A moment hierarchy for spins 1 on a polyhedron of 8 triangles and 10 quadrilaterals

All 16 sites have spin s = 1. H = Σ J Sᵢ·Sⱼ over 32 bonds:
J = 1 on the path 1–2–…–16, 1–5, 1–7, 2–8, 2–11, 3–5, 3–11, 4–12, 4–16, 5–16, 6–15, 7–9, 7–14, 8–11, 9–14, 10–13, 13–15, 13–16
It has 4.3×10⁷ states and 8 site symmetries. Enclose its ground-state energy E₀.

Bounds, including those in the coupled state's steps, are rounded outwards (lower ones down, upper ones up). Gaps and percentages come from the printed bounds.

Luttinger–Tisza. As a matrix, J + diag(μ) ⪰ 0 for μ = 3 on {1,5,6,7,10,11,12,13}, 2 on {2,4,9,15} and 4 on {3,8,14,16}. Then H + ½Σ μSᵢ² is a sum of squares, and E₀ ≥ −½Σ μ s(s+1) = −½(8×3×2 + 4×2×2 + 4×4×2) ≥ −48.000. With s² instead, unentangled states have ⟨H⟩ ≥ −24.000.

Or split H into solvable pieces and their symmetry images, and add up the minima. S(A) sums the spins on the sites A:
  0.5 S₃·S(2,4,5,11) ≥ −0.5×1×(4 + 1) = −2.5; likewise S₈·S(2,7,9,11), S₁₄·S(7,9,13,15) and S₁₆·S(4,5,13,15)
  S₁·S(2,5,7) ≥ −1×(3 + 1) = −4; likewise S₆·S(5,7,15), S₁₀·S(9,11,13) and S₁₂·S(4,11,13)
  0.25 S(2,3,11)² ≥ 0 [8 images]
Pairs in several pieces get their full J: 2×0.5 = 1 on 2–3, 2–11, 3–5 (and pairs equivalent by symmetry). Subtract the squares' s(s+1) terms, 6×2 = 12. So E₀ ≥ −4×2.5 − 4×4 − 12 = −38. Luttinger–Tisza's optimum would make S₁·S(2,5,7) ≈ −6.0, below its minimum.

From above, couple spins of sizes a and b to c (a ⊗ b → c), step by step. In a coupled state Sᵢ acts as gᵢS(A) (projection theorem), with g = 1 at first. Joining A to B adds the energy K times the product S(A)·S(B), where K = Σ J gᵢgⱼ over the bonds between them:
  Align S(2,5,7) to 3: g = 1/3.
  Align S(3,8,14,16) to 4: g = 1/4.
  Align S(4,11,13) to 3: g = 1/3.
  S₁ with S(2,5,7), 1 ⊗ 3 → 2: product (6 − 2 − 12)/2 = −4, K = 3×1×(1/3) = 1, energy −4; g scales by (2 − 4)/6 = −1/3 and 4/3.
  S(1,2,5,7) with S₁₅, 2 ⊗ 1 → 3: product (12 − 6 − 2)/2 = 2, K = 0, energy 0; g scales by (6 + 2)/12 = 2/3 and 1/3.
  S(4,11,13) with S₁₂, 3 ⊗ 1 → 2: product (6 − 12 − 2)/2 = −4, K = 3×1×(1/3) = 1, energy −4; g scales by (12 − 4)/6 = 4/3 and −1/3.
  S(4,11,12,13) with S₉, 2 ⊗ 1 → 3: product (12 − 6 − 2)/2 = 2, K = 0, energy 0; g scales by (6 + 2)/12 = 2/3 and 1/3.
  S(1,2,5,7,15) with S₆, 3 ⊗ 1 → 2: product (6 − 12 − 2)/2 = −4, K = 2×1×(8/27) + 1×(1/3) = 25/27, energy −100/27; g scales by (12 − 4)/6 = 4/3 and −1/3.
  S(4,9,11,12,13) with S₁₀, 3 ⊗ 1 → 2: product (6 − 12 − 2)/2 = −4, K = 1×(1/3) + 2×1×(8/27) = 25/27, energy −100/27; g scales by (12 − 4)/6 = 4/3 and −1/3.
  S(1,2,5,6,7,15) with S(4,9…13), 2 ⊗ 2 → 4: product (20 − 6 − 6)/2 = 4, K = 2×1×(32/81)×(32/81) + 2×1×(32/81)×(4/9) = 4352/6561, energy < 2.6533; g scales by 1/2 and 1/2.
  S(1,2,4,5,6,7,9…13,15) with S(3,8,14,16), 4 ⊗ 4 → 0: product (0 − 20 − 20)/2 = −20, K = 12×1×(16/81)×(1/4) + 4×1×(2/9)×(1/4) = 22/27, energy −440/27.
So E₀ ≤ −2×4 − 2×100/27 + 2.6533 − 440/27 < −29.050, with S = 0.

Matrix-product states of spin 0 keeping 10, 30, 100 and 300 multiplets (8 s) certify E₀ ≤ −30.109, −30.690, −30.781 and −30.784. From below, minimize ⟨H⟩ over moments that obey ⟨O†O⟩ ≥ 0 for O in a growing span of operators, and two commutator conditions that any ground state meets. Quadratics are Sᵢ·Sⱼ, Sᵢ×Sⱼ and the symmetric traceless tensors SᵢᵃSⱼᵇ (also with i = j). Gaps are relative to the best trial energy, −30.784:
  the identity and the 16 spins, which is Luttinger–Tisza with the best μ (23 moments, <0.1 s): E₀ ≥ −48.000, gap 56%
  + quadratics on the 32 bonds (285 moments, 0.2 s): E₀ ≥ −31.622, gap 2.7%
  + quadratics on 84 pairs within distance 2 (946 moments, 1 s): E₀ ≥ −31.213, gap 1.4%
  + quadratics on all 120 pairs (1031 moments, 3 s): E₀ ≥ −31.137, gap 1.1%
  + ⟨[H, Sᵢ·Sⱼ×Sₖ]⟩ = 0 (1031 moments, 2 s): E₀ ≥ −31.116, gap 1.1%
  + ⟨[O†, [H, O]]⟩ ≥ 0 (1031 moments, 8 s): E₀ ≥ −31.031, gap 0.80%
So −1.9395 ≤ E₀/16 ≤ −1.9240. Entanglement gains at least −24 + 30.784 = 6.784, and the enclosure's width, 0.247, is 3.6% of that.

The quadratics gain 16.863 in reaching −31.137. That bound falls to −32.403 (8% of the gain lost) without Sᵢ·Sⱼ, falls to −37.480 (38% of the gain lost) without Sᵢ×Sⱼ and barely changes without the tensors.

Uncertified mean ⟨Sᵢ·Sⱼ⟩ in the last relaxation (trial state in brackets), for 54 of the 120 pairs:
  distance 1: −1.372 (−1.366) on 4 pairs like 1–2, −1.252 (−1.248) on 8 pairs like 1–5, −1.192 (−1.192) on 8 pairs like 2–3, 0.663 (0.733) on 4 pairs like 2–11, −1.081 (−1.091) on 8 pairs like 3–5
  distance 2: 0.822 (0.840) on 8 pairs like 1–3, −0.539 (−0.616) on 8 pairs like 1–4
  distance 3: 0.423 (0.516) on 4 pairs like 1–10
  distance 4: 0.748 (0.775) on 2 pairs like 2–15
The pieces' gap of 23% arises as the trial state's unrounded correlations give 0.5 S₃·S(2,4,5,11) ≈ −2.28 against −2.5, S₁·S(2,5,7) ≈ −3.86 against −4 and 0.25 S(2,3,11)² ≈ 0.72 against 0.

With ⟨H⟩ at most the trial energy, quadratics and commutators certify that in any ground state ⟨Sᵢ·Sⱼ⟩, averaged over the 4 pairs like 2–11, is in [0.289, 0.817], out of [−2, 1]. Likewise S(S+1) ≤ 1.4, so the total spin is 0.